Onsager's bound for 62 ions in a round harmonic trap

62 classical point ions move in three dimensions: 12 of kind A (charge q = 3, stiffness s = 1) and 50 of kind B (charge q = 1, stiffness s = 6). A pair at distance r has the energy qq′/r, and the trap gives each particle qsρ²/2, where ρ is its distance from the centre. Enclose the lowest energy E₀.

Bounds are rounded outwards (lower ones down, upper ones up). Percentage gaps come from the printed bounds.

Onsager's idea is to smear each charge over a ball of radius a. By Newton's theorem that can only lower the repulsions, and it adds the self-energy 3q²/(5a). The result is a charged fluid, whose energy is convex in its density, so it can't lie below the fluid's equilibrium.

The fluid. A layer that encloses the charge y balances at ρ³ = y/s, and adds (3/2)(sy²)^(1/3) per unit charge, whose integral is 0.9(sy⁵)^(1/3). Stiffer kinds lie inside, with empty gaps between them.
kind | y | ρ | energy
B | 0 to 50 | 0 to 2.027 | 1109.8
A | 50 to 86 | 3.684 to 4.414 | 897.3
The total is 2007.1.

Smearing also raises a particle's trap energy by (3/10)qsa². The two costs are least at a³ = q/s, when the ball has the fluid's density, and then total 0.9q²/a. The table uses the unrounded a.
kind | a | cost each | cost in all
A | 1.4422 | 5.61623 | 67.4
B | 0.5503 | 1.63541 | 81.8
Subtracting 149.2 gives E₀ ≥ 1857.9.

The best of 300 numerical descents gives 1857.9 ≤ E₀ ≤ 1878.0. Its particles lie at these ρ:
kind | fluid | crystal | 2a | median distance to the nearest particle of any kind
A | 3.68–4.41 | 12 at 3.96 | 2.88 | 2.40
B | 0.00–2.03 | 9 at 0.77–0.82, 41 at 1.57–1.69 | 1.10 | 0.89

Overlapping balls account for 1.3% of the gap (uncertified, from unrounded values): 178 BB pairs within 1.10, the closest at 0.86. The rest is the smeared crystal's energy above the fluid's. Relative to the correlation energy, 129.1, by which the crystal undercuts the 2007.1 of the fluid, the gap is 16%. Other shapes, each at its best size, do no better:
smearing | lower bound | gap
hollow spheres | 1850.4 | 21%
Gaussian clouds | 1852.8 | 20%
balls of one radius, 0.778 | 1824.2 | 42%

By the virial theorem the trap holds a third of E₀, so in any ground state its energy is between 619.3 and 626.0.